Closing an energy window from both sides: 6 electrons in 6 orbitals of the molecule O=CC=CS

The molecule C₃H₄OS (SMILES O=CC=CS, with its heavy atoms numbered from the left). Bond lengths in Å: O–C2 1.21; C3–C4 1.34; C3–H7 1.08. We keep 6 electrons in 6 localized RHF/6-31G orbitals, and freeze the other 40. Filled in the mean field: 1 = σ(C3–H7), 2 = π(O–C2), 3 = π(C3–C4). Empty: 4 = π*(C3–C4), 5 = π*(O–C2), 6 = σ*(C3–H7).

H = Σ h_pq E_pq + ½ Σ (pq|rs)(E_pq E_rs − δ_qr E_ps), where E_pq = a_p†a_q + b_p†b_q, and a and b annihilate up and down electrons. Our bounds are for this finite model, defined by these rounded integrals, with h_pq = h_qp, (pq|rs) = (qp|rs) = (rs|pq) and all others zero. Repulsion integrals under 6 were replaced by their mean field. All energies are in millihartree.
h11 = −2588, h22 = −1965, h33 = −2055, h44 = −1695, h55 = −1665, h66 = −1671, h16 = −187, h23 = −64, h24 = 17, h25 = 29, h34 = −285, h35 = −34, h45 = −17
(11|11) = 690, (11|22) = 224, (11|33) = 379, (11|44) = 378, (11|55) = 259, (11|66) = 645, (22|22) = 568, (22|33) = 218, (22|44) = 205, (22|55) = 511, (22|66) = 221, (33|33) = 440, (33|44) = 447, (33|55) = 264, (33|66) = 376, (44|44) = 484, (44|55) = 245, (44|66) = 376, (55|55) = 543, (55|66) = 258, (66|66) = 654
(13|13) = 20, (14|14) = 22, (16|16) = 159, (23|23) = 8, (24|24) = 9, (25|25) = 156, (34|34) = 130, (35|35) = 24, (36|36) = 13, (45|45) = 11, (46|46) = 16
(11|16) = 6, (11|25) = −26, (11|34) = 109, (11|35) = 39, (11|45) = 41, (22|16) = 19, (22|23) = 15, (22|24) = −42, (22|25) = 99, (22|34) = 36, (22|35) = −49, (22|45) = −13, (33|16) = 78, (33|23) = −10, (33|24) = 21, (33|25) = −43, (33|34) = 14, (33|35) = 41, (33|45) = 22, (44|16) = 82, (44|23) = −16, (44|24) = 27, (44|25) = −35, (44|34) = −16, (44|35) = 47, (44|45) = 18, (55|16) = 36, (55|23) = 28, (55|24) = −30, (55|34) = 48, (55|35) = −54, (66|16) = −9, (66|25) = −28, (66|34) = 106, (66|35) = 39, (66|45) = 41
(13|14) = 20, (13|15) = 7, (13|36) = 14, (13|46) = 15, (14|15) = 8, (14|36) = 14, (14|46) = 17, (14|56) = 6, (15|46) = 6, (16|25) = −13, (16|34) = 36, (16|35) = 14, (16|45) = 15, (23|25) = −19, (23|34) = 15, (23|35) = −10, (24|25) = −19, (24|34) = −15, (24|35) = 8, (25|35) = 7, (25|45) = −19, (34|45) = 29, (35|45) = 6, (36|46) = 14, (46|56) = 6

We want a narrow window on the energy E of the lowest singlet. Is the lower bound or the trial state more at fault? The variational 2-RDM (two-electron reduced density matrix) lower bound, or bootstrap, is a semidefinite program. Its unknowns are the one- and two-body moments (expectation values), and it minimizes ⟨H⟩ under conditions that the true state meets. The moments that it finds, the minimizer, need not be those of any state. They can be taken real, and averaged over spin rotations and the changes of orbitals' signs that leave H unchanged. We start with the sum rules ⟨N⟩ = 6, ⟨E_pq N⟩ = 6⟨E_pq⟩ and ⟨S²⟩ = 0, and with ⟨O†O⟩ ≥ 0 for every O that removes two electrons (the P condition), adds two (Q) or moves one (G). At each step we try further conditions, going on to larger ones, up to a limit, if none gains much. We shortlist them by their results, and from that list keep the cheapest that gains at least half as much as the best. We then try some larger trial states, and take the smallest that would gain more than that condition did. As if full CI were out of reach, we allow at most 148 coefficients.

For orbital 1, say, α1 = a1†a1, β1 = b1†b1, α1′ = 1 − α1, n1 = E11, m1 = 2 − n1, S1 is its spin, and z1, s1 and d1 project on zero, single and double occupation. A configuration lists the number of electrons in each orbital. The upper bound comes from a cheap configuration-interaction (CI) trial state, here CI in the configurations 222000, 202020, 220200 and 022002, at −8351.983. Its main configurations, with their weights rounded down, are 222000 93.9%, 220200 2.7%, 202020 2.6%, 022002 0.69%. We start from the minimizer's likeliest configuration, and add others, now and later, in order of their gains in perturbation theory. Numbers are computed in floating point unless they are called proved. Proved bounds are rounded outwards. Unproved energies and gains can be off by 1 in their last digit, as we round them so that they add up. Working uses the printed numbers, an expectation value given without working uses the unrounded moments, and a 0 may be a small number rounded.

Step 1. P, Q and G give −8369.203, which leaves a gap of 17.220. We show a few of the moments, rounded, in units of 10⁻⁴. We mostly pick ones that differ a lot from the trial state's, or that a test below depends on.
moment | meaning | trial state | minimizer
m2 | holes in π(O–C2) | 530 | 858
z1 | σ(C3–H7) empty | 69 | 95
m1n6 | holes in σ(C3–H7) times electrons in σ*(C3–H7) | 278 | 380
m3n5 | holes in π(C3–C4) times electrons in π*(O–C2) | 0 | 384
n5n6 | electrons in π*(O–C2) times electrons in σ*(C3–H7) | 0 | 129
E52² | a pair from π(O–C2) to π*(O–C2) | −3155 | −3670
E31E64 | electrons from σ(C3–H7) to π(C3–C4) and from π*(C3–C4) to σ*(C3–H7) | 0 | −309
Against the trial state, the minimizer changes the terms of H that move no electrons by +29.60. Among the others, it saves most on moving a pair from π(O–C2) to π*(O–C2) (−8.03), then a pair from π(C3–C4) to π*(C3–C4) (−6.12), then two electrons from σ(C3–H7) and π(C3–C4) to π*(C3–C4) and σ*(C3–H7) (−5.81).
With K = n4 + n5 + n6 electrons excited, ⟨K(K − 1)⟩/⟨K⟩ would be 1 for double excitations alone. It is 1.00 in the trial state and 1.49 in the minimizer, whose excitations come in larger bunches.

Erdahl's T1 condition is ⟨O†O + OO†⟩ ≥ 0 for any sum O of products of three annihilators. The three-body terms cancel. T2 is like T1, but for products of a creator followed by two annihilators. The negative eigenvalues of the whole T1 matrix, over spin orbitals, add up to −1164 in those units, with most weight on products of the orbitals 345 (19%), 126 (12%), 235 (8%) and 146 (6%). Those of T2 add up to −5453, led by 2†34 (6%), 3†34 (4%), 4†25 (4%) and 5†25 (4%).

To find the numbered tests, we scan thousands of simple inequalities at the minimizer, and pick a few that it breaks, favouring short ones with a large estimated gain.

(1) X = α1′ + α5 − α6 takes integer values, so X(X − 1) ≥ 0.
⟨½X(X − 1)⟩ = ⟨α6 + α1′α5 − α1′α6 − α5α6⟩ = 98 + 15 − 98 − 33 = −18, which is impossible. The trial state gives 0.

(2) This tests the amplitude for moving two electrons from σ(C3–H7) and π*(C3–C4) to π(C3–C4) and σ*(C3–H7) with the T2 operators u = b1†a1a6 and v = b3†a1a4, writing (u,v) for ⟨u†v + vu†⟩.
(u,u) = ⟨α1β1′α6 + α1′β1α6′⟩ = ⟨α1′ − α1′β1′ − α1′α6 + β1′α6⟩ = 100 − 95 − 98 + 92 = −1, which is already impossible
(v,v) = ⟨α1β3′α4 + α1′β3α4′⟩ = ⟨α1′ − α1′β3′ − α1′α4 + β3′α4⟩ = 100 − 29 − 24 + 387 = 434
(u,v) = ⟨−a6†b3†b1a4⟩ = 75
For O = 8u − v, (O,O) = 64(−1) + 434 − 16(75) = −830, which is impossible. The trial state gives 341.

Braces limit O to some orbitals. Three sets in braces give the orbitals for each of O's three factors. Doublet or quartet limits O to that spin. We can ask that a few orbitals have a positive reduced density matrix, with only the electron numbers and spins that the other orbitals can complete. Its higher moments are new unknowns, shared with any other condition on those orbitals.
A condition's cost is its number of Lagrange multipliers: one for an equation or inequality, and r(r + 1)/2 for each spin block with r rows, which makes 2034 for P, Q and G. Its least eigenvalue is that of its matrix at the current minimizer, in the moments' units, with a row for each distinct product of operators. Its gain is the rise in the bound when we add it and solve again. A density matrix has a row for each allowed state. Higher moments are chosen to make the least eigenvalue as large as possible, even where kept conditions share them.
To search for good orbitals for a type of condition, we estimate the gains of many choices, solve with up to three of the most promising, and list the best. Other candidates may just take the orbitals of a numbered test. In all we solve with 8 conditions, and list 6.
condition | cost | least eigenvalue | gain
(1) alone | 1 | – | 0.091
(2) with any coefficients | 3 | −14 | 0.412
density matrix of {1,5,6} | 105 | −1.2 | 0.124
quartet T2 on {2,3,5}†{2,4,5}{3,4,5} | 171 | −49 | 1.117
density matrices of {2,3,5} and {3,4,5} | 210 | −3.3 | 0.913
T1 on {2,3,4,5} | 220 | −62 | 1.552
We keep quartet T2 on {2,3,5}†{2,4,5}{3,4,5}, and the gap falls to 16.103.

We can also lower the upper bound. The trial state has 4 coefficients, one for each spin-adapted configuration, and we try some with more.
trial state | coefficients | fall in energy
CI with no singly occupied orbital (DOCI) | 20 | 3.099
CI with a fixed number of electrons in each group of orbitals (2 in {1,6}, 2 in {2,5}, 2 in {3,4}) | 37 | 6.521
CISD (up to two electrons moved from 222000) | 55 | 9.533
multireference CISD (up to two electrons moved from 222000 or 220200) | 85 | 12.177
We move to CI with no singly occupied orbital (DOCI), at −8355.082, and the gap falls to 13.004.

Step 2.
moment | meaning | trial state | minimizer
m2 | holes in π(O–C2) | 589 | 840
n4 | electrons in π*(C3–C4) | 620 | 845
z1 | σ(C3–H7) empty | 78 | 95
E31E64 | electrons from σ(C3–H7) to π(C3–C4) and from π*(C3–C4) to σ*(C3–H7) | 0 | −312
E61E43 | electrons from σ(C3–H7) to σ*(C3–H7) and from π(C3–C4) to π*(C3–C4) | 0 | −579
⟨K(K − 1)⟩/⟨K⟩ is 1.25, against 1.08 in the trial state.

The negative eigenvalues of T1 add up to −562, led by 146 (14%), 134 (9%), 346 (9%) and 136 (8%). Those of T2 add up to −2674, led by 1†16 (4%), 3†16 (4%), 1†34 (4%) and 4†34 (4%).

(3) This tests the amplitude for moving two electrons from σ(C3–H7) and π*(C3–C4) to π(C3–C4) and σ*(C3–H7) with the T2 operators u = b1†a1a6, v = b2†a2a6 and w = b3†a1a4.
(u,u) = ⟨α1β1′α6 + α1′β1α6′⟩ = ⟨α1′ − α1′β1′ − α1′α6 + β1′α6⟩ = 100 − 95 − 97 + 92 = 0
(v,v) = ⟨α2β2′α6 + α2′β2α6′⟩ = ⟨α2′ − α2′β2′ − α2′α6 + β2′α6⟩ = 420 − 383 − 12 + 13 = 38
(w,w) = ⟨α1β3′α4 + α1′β3α4′⟩ = ⟨α1′ − α1′β3′ − α1′α4 + β3′α4⟩ = 100 − 30 − 24 + 382 = 428
(u,v) = ⟨−a1†b2†b1a2⟩ = −2
(u,w) = ⟨−a6†b3†b1a4⟩ = 79
(v,w) = 0
For O = 7u + v − w, (O,O) = 49(0) + 38 + 428 + 14(−2) − 14(79) − 2(0) = −668, which is impossible. The trial state gives 381. Mixing in 668/1049 ≈ 64% of the trial state would repair it, so alone it can close at most that much of the gap.

(4) W = S1·S3 − 2 S1·S4 vanishes unless σ(C3–H7) has an unpaired electron. If only orbital 3 has one too, W ≥ −¾, and if only 4 has, W ≥ −½. If both have, W is −¼ in the quartet and ¼ ± ½√7 in the doublets. So, rounding down, W ≥ −(9/8) s1.
⟨(9/8) s1 + S1·S3 − 2 S1·S4⟩ = (9/8)(10) + (−8) − 2(8) = −12.75, which is impossible. The trial state gives 0.

We solve with 13 conditions, and list 9.
condition | cost | least eigenvalue | gain
(3) alone | 1 | – | 0.398
(4) alone | 1 | – | 0.051
density matrix of {1,3,4} | 105 | −0.71 | 0.068
density matrix of {1,4,6} | 105 | −0.71 | 0.260
T1 on {2,3,4,5} | 220 | −14 | 0.437
T1 on {1,3,4,6} | 220 | −22 | 1.128
density matrices of {1,3,6}, {1,4,5} and {1,4,6} | 315 | −1.3 | 0.493
T1 on {1,6}{1,4,6}{3,4,5,6} | 328 | −24 | 1.681
T2 on {1,2,3}†{1,2}{4,6} | 378 | −15 | 0.463
We keep T1 on {1,3,4,6}, and the gap falls to 11.876.

trial state | coefficients | fall in energy
the same CI with 202110, 121101 and 211200 added | 24 | 5.918
the same CI with 202110, 121101, 211200, 212010, 121011, 211110, 220110 and 221010 added | 31 | 8.795
CI with at most two singly occupied orbitals | 110 | 6.528
CISDT (up to three electrons moved from 222000) | 120 | 6.822
We move to the same CI with 202110, 121101 and 211200 added, at −8361.000, and the gap falls to 5.958.

Step 3.
moment | meaning | trial state | minimizer
m2 | holes in π(O–C2) | 692 | 836
n5 | electrons in π*(O–C2) | 656 | 796
m1n6 | holes in σ(C3–H7) times electrons in σ*(C3–H7) | 318 | 352
E52 | an electron from π(O–C2) to π*(O–C2) | 0 | −536
E54m1 | an electron from π*(C3–C4) to π*(O–C2), times holes in σ(C3–H7) | 0 | 46
Against the trial state, the minimizer changes the terms of H that move no electrons by +12.54. Among the others, it saves most on moving an electron from π(O–C2) to π*(O–C2) (−2.95), then a pair from π(O–C2) to π*(O–C2) (−2.59), then an electron from π*(C3–C4) to π*(O–C2) (−2.35).
⟨K(K − 1)⟩/⟨K⟩ is 1.32, against 1.08 in the trial state.

The negative eigenvalues of T1 add up to −644, led by 156 (10%), 136 (9%), 245 (8%) and 134 (8%). Those of T2 add up to −2890, led by 1†34 (4%), 4†16 (4%), 5†16 (3%) and 4†14 (3%).

(5) This tests the amplitude for moving an electron from π*(C3–C4) to π*(O–C2) with the T2 operators u = b4†a1a6, v = b5†a1a6 and w = b6†a5a6.
(u,u) = ⟨α1β4′α6 + α1′β4α6′⟩ = ⟨α6 + α1′β4 − α1′α6 − β4α6⟩ = 91 + 25 − 90 − 24 = 2
(v,v) = ⟨α1β5′α6 + α1′β5α6′⟩ = ⟨α6 + α1′β5 − α1′α6 − β5α6⟩ = 91 + 33 − 90 − 27 = 7
(w,w) = ⟨α5α6β6′ + α5′α6′β6⟩ = ⟨β6 + α5α6 − α5β6 − α6β6⟩ = 91 + 26 − 27 − 78 = 12
(u,v) = ⟨b5†b4α1′ − b5†b4α6⟩ = 16 − 2 = 14
(u,w) = ⟨−a5†b4†b6a1⟩ = 5
(v,w) = ⟨−a5†b5†b6a1⟩ = −1
For O = 3u − 2v − w, (O,O) = 9(2) + 4(7) + 12 − 12(14) − 6(5) + 4(−1) = −144, which is impossible. The trial state gives 34.

(6) X = m1 − n6, or 2 less the electrons in σ(C3–H7) and σ*(C3–H7), takes integer values, so X² ≥ X.
⟨X⟩ = ⟨m1 − n6⟩ = 200 − 181 = 19
⟨X²⟩ = ⟨m1 + n6 + 2 z1 + 2 d6 − 2 m1n6⟩ = 200 + 181 + 2(89) + 2(78) − 2(352) = 11
⟨½X(X − 1)⟩ = ½(11) − ½(19) = −4, which is impossible. The trial state gives 2.

We solve with 17 conditions, and list 9. From a long list like this one we also drop some at random, but never the best of all.
condition | cost | least eigenvalue | gain
(5) with any coefficients | 6 | −12 | 0.088
density matrix of {1,6} | 15 | −0.46 | 0.032
(6) for every choice of orbitals | 15 | – | 0.032
doublet T1 on {1,4}{1,6}{1,3,4,5} | 210 | −31 | 0.479
T1 on {1,6}{1,4,6}{3,4,5,6} | 328 | −31 | 0.559
T1 on {1,6}{3,4,6}{1,2,3,5} | 808 | −30 | 0.649
T1 on {1,2,3,4,5} | 875 | −21 | 0.887
doublet T1 | 2485 | −38 | 1.324
all of T1 | 2695 | −38 | 1.348
We keep T1 on {1,2,3,4,5}, and the gap falls to 5.071.

trial state | coefficients | fall in energy
CISD (up to two electrons moved from 222000) | 55 | 0.516
multireference CISD (up to two electrons moved from 222000 or 220200) | 85 | 3.160
multireference CISD (up to two electrons moved from 222000, 220200 or 202020) | 112 | 4.007
CISDT (up to three electrons moved from 222000) | 120 | 0.904
We move to multireference CISD (up to two electrons moved from 222000 or 220200), at −8364.160, and the gap falls to 1.911.

Step 4. The unit is now 10⁻⁵.
moment | meaning | trial state | minimizer
d6 | σ*(C3–H7) doubly occupied | 699 | 774
m1m2 | holes in σ(C3–H7) times holes in π(O–C2) | 16 | 875
m1n5 | holes in σ(C3–H7) times electrons in π*(O–C2) | 47 | 1099
E61² | a pair from σ(C3–H7) to σ*(C3–H7) | −16242 | −17368
E21E65 | electrons from σ(C3–H7) to π(O–C2) and from π*(O–C2) to σ*(C3–H7) | 141 | 878
⟨K(K − 1)⟩/⟨K⟩ is 1.24, against 1.05 in the trial state.

The negative eigenvalues of T1 add up to −2805, led by 136 (13%), 156 (13%), 245 (10%) and 125 (7%). Those of T2 add up to −13413, led by 6†16 (5%), 4†16 (5%), 5†16 (4%) and 1†16 (4%).

(7) This tests the amplitude for moving two electrons from σ(C3–H7) and π*(C3–C4) to π(C3–C4) and σ*(C3–H7) with the T2 operators u = b6†a1a6, v = b4†a3a6 and w = b5†a2a6.
(u,u) = ⟨α1α6β6′ + α1′α6′β6⟩ = ⟨α6 − α1′α6 + α1′β6 − α6β6⟩ = 875 − 871 + 831 − 774 = 61
(v,v) = ⟨α3β4′α6 + α3′β4α6′⟩ = ⟨α6 + α3′β4 − α3′α6 − β4α6⟩ = 875 + 3692 − 161 − 194 = 4212
(w,w) = ⟨α2β5′α6 + α2′β5α6′⟩ = ⟨α6 + α2′β5 − α2′α6 − β5α6⟩ = 875 + 3696 − 181 − 218 = 4172
(u,v) = ⟨−a3†b6†b4a1⟩ = 503
(u,w) = ⟨−a2†b6†b5a1⟩ = −153
(v,w) = ⟨−a3†b5†b4a2⟩ = 1047
For O = 20u − 3v + w, (O,O) = 400(61) + 9(4212) + 4172 − 120(503) + 40(−153) − 6(1047) = −6282, which is impossible. The trial state gives 8342. So alone it can close at most 6282/14624 ≈ 43% of the gap.

We solve with 8 conditions, and list 6.
condition | cost | least eigenvalue | gain
(7) alone | 1 | – | 0.013
T2 on {4,5,6}†{6}{1,2,3} | 216 | −54 | 0.056
density matrix of {1,3,4,6} | 860 | −1.8 | 0.280
doublet T1 | 2485 | −196 | 0.442
all of T1 | 2695 | −196 | 0.461
quartet T2 on {1,2,4,5,6}†{1,3,4,5,6}{2,3,4,5,6} | 2850 | −152 | 0.295
We keep the density matrix of {1,3,4,6}, and the gap falls to 1.631.

trial state | coefficients | fall in energy
the same CI with 002022, 101121 and 011202 added | 89 | 0.805
the same CI with 002022, 101121, 011202, 002112, 102021, 201120, 011112 and 012012 added | 95 | 0.996
multireference CISD (up to two electrons moved from 222000, 220200 or 202020) | 112 | 0.847
We move to the same CI with 002022, 101121 and 011202 added, at −8364.965, and the gap falls to 0.826.

Step 5.
moment | meaning | trial state | minimizer
m1m2 | holes in σ(C3–H7) times holes in π(O–C2) | 125 | 923
m2n6 | holes in π(O–C2) times electrons in σ*(C3–H7) | 125 | 913
E61² | a pair from σ(C3–H7) to σ*(C3–H7) | −17060 | −17375
E51E46 | electrons from σ(C3–H7) to π*(O–C2) and from σ*(C3–H7) to π*(C3–C4) | 9 | −187
E63E56 | electrons from π(C3–C4) to σ*(C3–H7) and from σ*(C3–H7) to π*(O–C2) | 10 | 406
Against the trial state, the minimizer changes the terms of H that move no electrons by +2.27. Among the others, it saves most on moving a pair from σ(C3–H7) to σ*(C3–H7) (−0.50), then a pair from π(O–C2) to π*(O–C2) (−0.46), then two electrons from σ(C3–H7) and π(C3–C4) to π*(C3–C4) and σ*(C3–H7) (−0.24).

The negative eigenvalues of T1 add up to −2460, led by 136 (17%), 156 (12%), 245 (11%) and 146 (8%). Those of T2 add up to −9795, led by 5†16 (6%), 4†16 (6%), 3†16 (4%) and 6†16 (4%).

(8) This tests the amplitude for moving two electrons from σ(C3–H7) and σ*(C3–H7) to π*(C3–C4) and π*(O–C2) with the T2 operators u = b4†a1a6, v = b6†a3a6 and w = b6†a5a6.
(u,u) = ⟨α1β4′α6 + α1′β4α6′⟩ = ⟨α6 + α1′β4 − α1′α6 − β4α6⟩ = 899 + 156 − 860 − 170 = 25
(v,v) = ⟨α3α6β6′ + α3′α6′β6⟩ = ⟨α6 − α3′α6 + α3′β6 − α6β6⟩ = 899 − 123 + 140 − 783 = 133
(w,w) = ⟨α5α6β6′ + α5′α6′β6⟩ = ⟨β6 + α5α6 − α5β6 − α6β6⟩ = 899 + 226 − 229 − 783 = 113
(u,v) = ⟨−a1†b6†b4a3⟩ = 49
(u,w) = ⟨−a5†b4†b6a1⟩ = 70
(v,w) = ⟨a5†a3α6 − a5†a3β6⟩ = −139 − (−75) = −64
For O = 2u − v − w, (O,O) = 4(25) + 133 + 113 − 4(49) − 4(70) + 2(−64) = −258, which is impossible. The trial state gives 149. So alone it can close at most 258/407 ≈ 63% of the gap.

We solve with 12 conditions, and list 7.
condition | cost | least eigenvalue | gain
(8) alone | 1 | – | 0.007
(8) with any coefficients | 6 | −45 | 0.009
density matrix of {2,3,4,5} | 860 | −0.67 | 0.131
T1 on {1,3,4,5,6} | 875 | −154 | 0.118
quartet T2 on {1,2,3,4,5}†{1,4,5,6}{3,4,5,6} | 1275 | −115 | 0.085
doublet T1 | 2485 | −211 | 0.186
all of T1 | 2695 | −211 | 0.201
We keep the density matrix of {2,3,4,5}, and the gap falls to 0.695.

trial state | coefficients | fall in energy
the same CI with 002112, 012012 and 201120 added | 92 | 0.128
the same CI with 002112, 012012, 201120, 102021, 000222, 011112, 002220 and 021012 added | 98 | 0.247
multireference CISD (up to two electrons moved from 222000, 202020 or 220200) | 112 | 0.042
We move to the same CI with 002112, 012012, 201120, 102021, 000222, 011112, 002220 and 021012 added, at −8365.212, and the gap falls to 0.448.

Step 6. The unit is now 10⁻⁴.
moment | meaning | trial state | minimizer
m1m2 | holes in σ(C3–H7) times holes in π(O–C2) | 16 | 76
m2n6 | holes in π(O–C2) times electrons in σ*(C3–H7) | 16 | 75
n5n6 | electrons in π*(O–C2) times electrons in σ*(C3–H7) | 17 | 76
E43² | a pair from π(C3–C4) to π*(C3–C4) | −3592 | −3609
E63E56 | electrons from π(C3–C4) to σ*(C3–H7) and from σ*(C3–H7) to π*(O–C2) | −2 | 40

The negative eigenvalues of T1 add up to −190, led by 136 (16%), 156 (11%), 146 (11%) and 235 (9%). Those of T2 add up to −754, led by 5†16 (7%), 3†16 (6%), 6†36 (4%) and 6†16 (4%).

(9) This tests the amplitude for moving an electron from π(C3–C4) to π*(O–C2) with the T2 operators u = b3†a1b6, v = a5†a1a6 and w = b5†a1b6.
(u,u) = ⟨α1β3′β6 + α1′β3β6′⟩ = ⟨α1′ − α1′β3′ − α1′β6 + β3′β6⟩ = 90 − 15 − 81 + 11 = 5
(v,v) = ⟨α1α5′α6 + α1′α5α6′⟩ = ⟨α6 + α1′α5 − α1′α6 − α5α6⟩ = 89 + 19 − 85 − 19 = 4
(w,w) = ⟨α1β5′β6 + α1′β5β6′⟩ = ⟨β6 + α1′β5 − α1′β6 − β5β6⟩ = 89 + 19 − 81 − 19 = 8
(u,v) = ⟨a5†b6†b3a6⟩ = 7
(u,w) = ⟨b5†b3α1′ − b5†b3β6⟩ = −6 − (−13) = 7
(v,w) = ⟨a5†b6†b5a6⟩ = 1
For O = 2u − 2v − w, (O,O) = 4(5) + 4(4) + 8 − 8(7) − 4(7) + 4(1) = −36, which is impossible. The trial state gives 38. So alone it can close at most 36/74 ≈ 49% of the gap.

We solve with 8 conditions, and list 7.
condition | cost | least eigenvalue | gain
(9) alone | 1 | – | 0.008
T2 on {3,5}†{1}{6} | 13 | −6.4 | 0.011
density matrices of {1,2,3}, {1,2,4}, {1,3,5} and {3,5,6} | 420 | −0.76 | 0.021
T1 on {4,5,6}{1,2,4,5}{1,3,4,5,6} | 1730 | −18 | 0.094
doublet T1 | 2485 | −20 | 0.135
all of T1 | 2695 | −20 | 0.137
quartet T2 on {1,2,3,4,5}†{1,3,4,5,6}{2,3,4,5,6} | 2850 | −12 | 0.098
We keep T1 on {4,5,6}{1,2,4,5}{1,3,4,5,6}, and the gap falls to 0.354.

trial state | coefficients | fall in energy
the same CI with 111111, 120021 and 101211 added | 106 | 0.023
the same CI with 111111, 120021, 101211, 001212, 021102, 020112, 020022 and 002202 added | 111 | 0.044
The condition gained more, so the trial state stays.

We stop here, as the conditions' gains have become small next to their total so far.

T2′ extends T2 by letting each of its two squares add its own single annihilators, on any of the same orbitals, to O.
These six additions cost 4716. Leaving out each addition in turn would lose 0.000, 0.000, 0.002, 0.090, 0.116 and 0.094. So T1 on {1,3,4,6}, for one, could now be dropped. For comparison, with the last trial state, P, Q and G would leave 0.401 with all of T1 at a cost of 2695, or 0.097 with all of T2′ at a cost of 30201.

For the conditions that we kept, the Lagrange multipliers write H as a constant plus terms with nonnegative expectation values (a sum-of-squares certificate, too long to print). Rounding them and the trial state, checking in exact arithmetic and rounding the result outwards proves −8365.567 ≤ E ≤ −8365.211.
Evaluating the certificate in the trial state shows where the remaining gap is, rounded so as to add up: 0.017 in P, 0.005 in Q, 0.205 in G, 0.009 in T1 on {1,2,3,4,5}, 0.021 in the density matrix of {1,3,4,6}, 0.049 in the density matrix of {2,3,4,5} and 0.048 in T1 on {4,5,6}{1,2,4,5}{1,3,4,5,6}. The other conditions have under 0.001 each. Full CI, which is affordable here, gives −8365.277, so 0.065 of the gap is the trial state's own error.